Certified bond orders and charges of 1H-azepine in the Hubbard model

The molecule is C₆H₇N, with the SMILES C1=CC=CNC=C1. Its seven heavy atoms, numbered in that order, have one π orbital each, and the seven bonds are 1–2–…–7 and 1–7. The Hamiltonian is H = −t Σ hᵢⱼ + Σ εᵢnᵢ + U Σ nᵢ↑nᵢ↓, where hᵢⱼ = Σσ (c†ᵢσ cⱼσ + h.c.) hops along a bond. Here t = 1 and U = 2, so energies are in units of t. The site energy εᵢ is −2.5 on nitrogen 5, and 0 elsewhere.

Consider the lowest state of this finite lattice model with eight π electrons and total spin S = Sᶻ = 0, or the equal mixture if there are several. We bound its expectation values of 11 local operators X, such as h₃₄, n₅, n₄↑n₄↓ and S₃·S₄. A bond's order is ⟨hᵢⱼ⟩/2.

Bounds are rounded outwards (lower ones down, upper ones up). Ratios and percentages come from the printed numbers.

The Hückel levels are −3.204, −1.690, −1.247, −0.063, 0.445, 1.457 and 1.802, so eight free electrons close a shell below a gap of 0.508. Atom by atom, the frontier orbitals are (0.38, 0.38, −0.36, −0.41, 0.33, −0.41, −0.36) at −0.063 and (0.42, −0.42, −0.23, 0.52, 0, −0.52, 0.23) at 0.445. A Lanczos vector of spin 0 over 1225 determinants shows that the lowest singlet has ⟨H⟩ ≤ −8.0920, against −7.6836 for the best determinant found, a correlation energy of 0.4084. So that singlet's ⟨X⟩ lies between the least and greatest values over all moments that obey its ceiling on ⟨H⟩, make ⟨A†B⟩ a positive semidefinite matrix, and have ⟨A†Z⟩ = 0 for Z = Σnᵢ − 8 and the total Sᶻ and S⁺. They are also invariant under spin rotations and the symmetry (1↔2, 3↔7, 4↔6). A and B run over 1, cᵢσ, nᵢ, nᵢ↑nᵢ↓, cᵢ↑cᵢ↓ and the spins Sᵢ and the families below, together with adjoints, spin-rotated images and i ↔ j.

level | added | moments | ⟨H⟩ ≥ | room under the ceiling | room/correlation energy | seconds for all X
1 | nᵢ↓cᵢ↑ on the 7 atoms | 122 | −8.4772 | 0.3852 | 94% | 1.1
2 | Sᶻᵢcⱼ↑ + S⁻ᵢcⱼ↓ on the 7 bonds; Sᶻᵢcₖ↑ + S⁻ᵢcₖ↓ on the 7 pairs i, k two bonds apart | 409 | −8.1598 | 0.0678 | 17% | 5.0
3 | nᵢcⱼ↑ on the 7 bonds; c†ᵢσ cⱼσ′ and cᵢσ cⱼσ′ on the 7 bonds; c†ⱼ↓cᵢ↑cᵢ↓ on the 7 bonds | 990 | −8.1342 | 0.0422 | 10% | 29
4 | stationarity conditions, ⟨[H, A†B]⟩ = 0, true of any eigenstate, for A and B of the form cᵢ↑ or nᵢ↓cᵢ↑ | 990 | −8.1289 | 0.0369 | 9.0% | 28

Each end of each interval on ⟨X⟩ has its own verified certificate.

X | free electrons | level 1 | level 2 | level 3 | level 4 | symmetry-averaged trial state
h₁₂ | 1.647 | [0.29, 1.85] | [1.03, 1.70] | [1.117, 1.648] | [1.215, 1.564] | 1.480
h₁₇ | 0.821 | [0.39, 1.62] | [0.57, 1.15] | [0.624, 1.085] | [0.709, 1.016] | 0.783
h₃₄ | 1.743 | [0.67, 1.80] | [1.20, 1.70] | [1.264, 1.662] | [1.338, 1.606] | 1.556
h₄₅ | 0.463 | [0.18, 1.17] | [0.39, 0.82] | [0.435, 0.772] | [0.525, 0.673] | 0.552
h₃₄ − h₄₅ | 1.280 | [−0.35, 1.45] | [0.46, 1.23] | [0.548, 1.166] | [0.678, 1.065] | 1.004
n₄ | 0.891 | [0.73, 1.28] | [0.87, 1.12] | [0.905, 1.090] | [0.973, 1.023] | 0.989
n₅ | 1.883 | [1.34, 1.99] | [1.66, 1.92] | [1.697, 1.896] | [1.770, 1.845] | 1.835
n₄↑n₄↓ | 0.199 | [0.01, 0.34] | [0.086, 0.217] | [0.0992, 0.2019] | [0.1346, 0.1618] | 0.1470
n₅↑n₅↓ | 0.886 | [0.36, 0.99] | [0.67, 0.92] | [0.707, 0.898] | [0.776, 0.849] | 0.839
S₃·S₄ | −0.285 | [−0.66, 0.66] | [−0.48, −0.27] | [−0.461, −0.306] | [−0.428, −0.327] | −0.412
S₄·S₅ | −0.020 | [−0.52, 0.52] | [−0.110, 0.006] | [−0.087, −0.005] | [−0.068, −0.010] | −0.026

Level 2 proves that bond 3–4 has a higher order than 4–5. Level 3 proves that the interaction lowers ⟨S₃·S₄⟩. Level 4 proves that the interaction lowers ⟨n₄↑n₄↓⟩. No level proves that atom 4 has a positive π charge, as in the trial state. Subtracting level 4's intervals of h₃₄ and h₄₅ would give [0.665, 1.081], 1.07 times as wide as bounding the difference itself. Stationarity narrows the intervals by 29% for S₄·S₅ up to 74% for n₄↑n₄↓.

A worse trial state raises the ceiling. At level 3 the interval for h₄₅ then grows like this:

ceiling raised by | room | interval | width/√room
0 | 0.0422 | [0.435, 0.772] | 1.6
0.04 | 0.0822 | [0.369, 0.839] | 1.6
0.1 | 0.1422 | [0.297, 0.913] | 1.6
0.6 | 0.6422 | [−0.032, 1.220] | 1.6

From the first row to the third, the width goes as the room to the power 0.50, near the ½ expected if the least energy at fixed ⟨X⟩ is quadratic in ⟨X⟩.